24 strictly correlated electrons in a power-law cloud

In continuous three-dimensional space, 24 electrons have a density ρ ∝ (1 + r²/4)⁻⁵. Pairs at distance d repel with w = 1/d. V is the least mean repulsion of any plan, a joint distribution of the 24 positions with density ρ.

Bounds on V are rounded outwards (lower ones down, upper ones up), and percentages come from the printed numbers unless stated otherwise.

A first bound uses only ∫r²ρ = 24·2.4 = 57.6. As Σ_{i<j} d² = 24Σ|r_i|² − |Σr_i|², the mean d² of the 276 pairs is at most (2/23)·57.6 ≈ 5.01, and since w is falling and convex in d², V is at least 276 times w at that d²: V ≥ 123.

Upper bounds. The mean number N(r) within r is 1, 2, … at r = 0.411, 0.532, 0.623, 0.702, 0.773, 0.840, 0.904, 0.967, 1.03, 1.09, 1.16, 1.22, 1.29, 1.36, 1.44, 1.52, 1.61, 1.72, 1.83, 1.98, 2.16, 2.41, 2.85. Cut ρ into 2400 thin shells of equal weight, deal them into 100 equally likely configurations, optimize each one's angles and rotate it at random. Placing electrons at N(r) = t, 1 + t, 2 + t, … for 0 < t < 1 gives V ≤ 166.337, the zigzag t, 2 − t, 2 + t, 4 − t, 4 + t, … gives 166.223, and annealing the deal gives 166.179 (15 s).

Lower bounds. Suppose w ≥ g = u(r) + u(r′) + Σ_{l≤L} K_l(r, r′) P_l(cos θ) at all radii and mutual angles θ, where each kernel K_l is positive semidefinite. Summed over all pairs and self-pairs, its term is a sum of squared multipole moments, which average at least those of ρ (zero for l > 0). So V ≥ 23∫ρu + ½∬ρρK₀ − ½Σ∫ρK_l(r, r). A semidefinite program finds g in 22 radial splines, and interval arithmetic checks it everywhere, lowering it slightly where needed. Gaps to the best plan are relative to its repulsion:
L | unknowns | V ≥ | gap | time | g at r = r′ = 1.2
0 | 253 | 117.220 | 29% | 5 s | 0.417
1 | 506 | 153.553 | 7.6% | 13 s | 0.588 + 0.258 cos θ
2 | 759 | 161.400 | 2.9% | 17 s | 0.642 + 0.345 cos θ + 0.119 P₂
3 | 1012 | 164.940 | 0.75% | 21 s | 0.681 + 0.421 cos θ + 0.208 P₂ + 0.079 P₃
4 | 1265 | 165.795 | 0.23% | 26 s | 0.700 + 0.459 cos θ + 0.259 P₂ + 0.121 P₃ + 0.037 P₄
6 | 1771 | 166.018 | 0.097% | 34 s | 0.711 + 0.482 cos θ + 0.290 P₂ + 0.150 P₃ + 0.061 P₄ + 0.016 P₅
8 | 2277 | 166.026 | 0.092% | 59 s | 0.711 + 0.481 cos θ + 0.290 P₂ + 0.150 P₃ + 0.061 P₄ + 0.016 P₅
Terms of g under 0.0005 in size are left out.

So 166.026 ≤ V ≤ 166.179. What follows is uncertified. In the best plan, multipole fluctuations account for 4% of the unrounded gap (l = 1), 4% (l = 2), 7% (l = 3), 5% (l = 4) and 5% (l = 5). The rest is any other l, w − g on the plan's pairs, and discretization.

The bound's derivative approximates the Kantorovich potential v = δV/δρ; a trap −v would balance the repulsion. The last three columns are averages over the best plan, for an electron at r and for the count within r:
r | N(r) | ρ | v − v(3.9) | r² × outward force | distance to nearest neighbour | count's variance
0.23 | 0.19 | 3.6 | 15.2 | 0.16 | 0.74 | 0.2
0.34 | 0.59 | 3.4 | 14.8 | 0.49 | 0.74 | 0.2
0.63 | 3.08 | 2.4 | 13.2 | 2.58 | 0.76 | 0.5
0.82 | 5.70 | 1.8 | 11.9 | 4.81 | 0.81 | 0.7
0.98 | 8.21 | 1.3 | 10.7 | 6.93 | 0.84 | 1.2
1.1 | 10.12 | 1.0 | 9.89 | 8.54 | 0.87 | 0.3
1.3 | 13.14 | 0.67 | 8.53 | 11.04 | 0.95 | 1.3
1.5 | 15.74 | 0.42 | 7.29 | 13.25 | 1.1 | 0.7
1.8 | 18.73 | 0.20 | 5.68 | 15.77 | 1.2 | 0.3
2.1 | 20.72 | 0.095 | 4.36 | 17.55 | 1.4 | 0.8
3.2 | 23.42 | 0.0068 | 1.19 | 20.78 | 2.2 | 0.2
3.9 | 23.79 | 0.0015 | 0 | 21.58 | 2.8 | 0.2

How closely the rounded series for g follow w at r = r′ = 1.2 (rounded and not yet lowered, they can slightly exceed it):
θ | w | L = 1 | L = 2 | L = 4 | L = 8
15° | 3.192 | 0.837 | 1.082 | 1.499 | 1.608
30° | 1.610 | 0.811 | 1.015 | 1.300 | 1.355
45° | 1.089 | 0.770 | 0.916 | 1.053 | 1.066
60° | 0.833 | 0.717 | 0.800 | 0.833 | 0.833
75° | 0.684 | 0.655 | 0.684 | 0.679 | 0.682
90° | 0.589 | 0.588 | 0.583 | 0.584 | 0.589
105° | 0.525 | 0.521 | 0.505 | 0.525 | 0.526
120° | 0.481 | 0.459 | 0.455 | 0.480 | 0.481
150° | 0.431 | 0.365 | 0.418 | 0.426 | 0.432
180° | 0.417 | 0.330 | 0.416 | 0.416 | 0.415

Each program's dual is a relaxed pair distribution. In any plan 24 + 2⟨Σ_{i<j} P_l(cos θ)⟩ is a mean square, but these distributions need to keep it nonnegative only for l ≤ L:
l | L = 1 | L = 2 | L = 4 | L = 8 | plan
1 | 0.1 | 0.2 | 0.02 | 0.02 | 0.04
2 | −246 | 0.3 | 1.4 | 1.4 | 1.2
3 | 58 | −244 | 0.2 | 0.7 | 0.7
4 | 218 | 204 | 11 | 10 | 10
5 | −16 | 9 | −85 | 8 | 4
6 | −127 | 178 | 147 | 14 | 22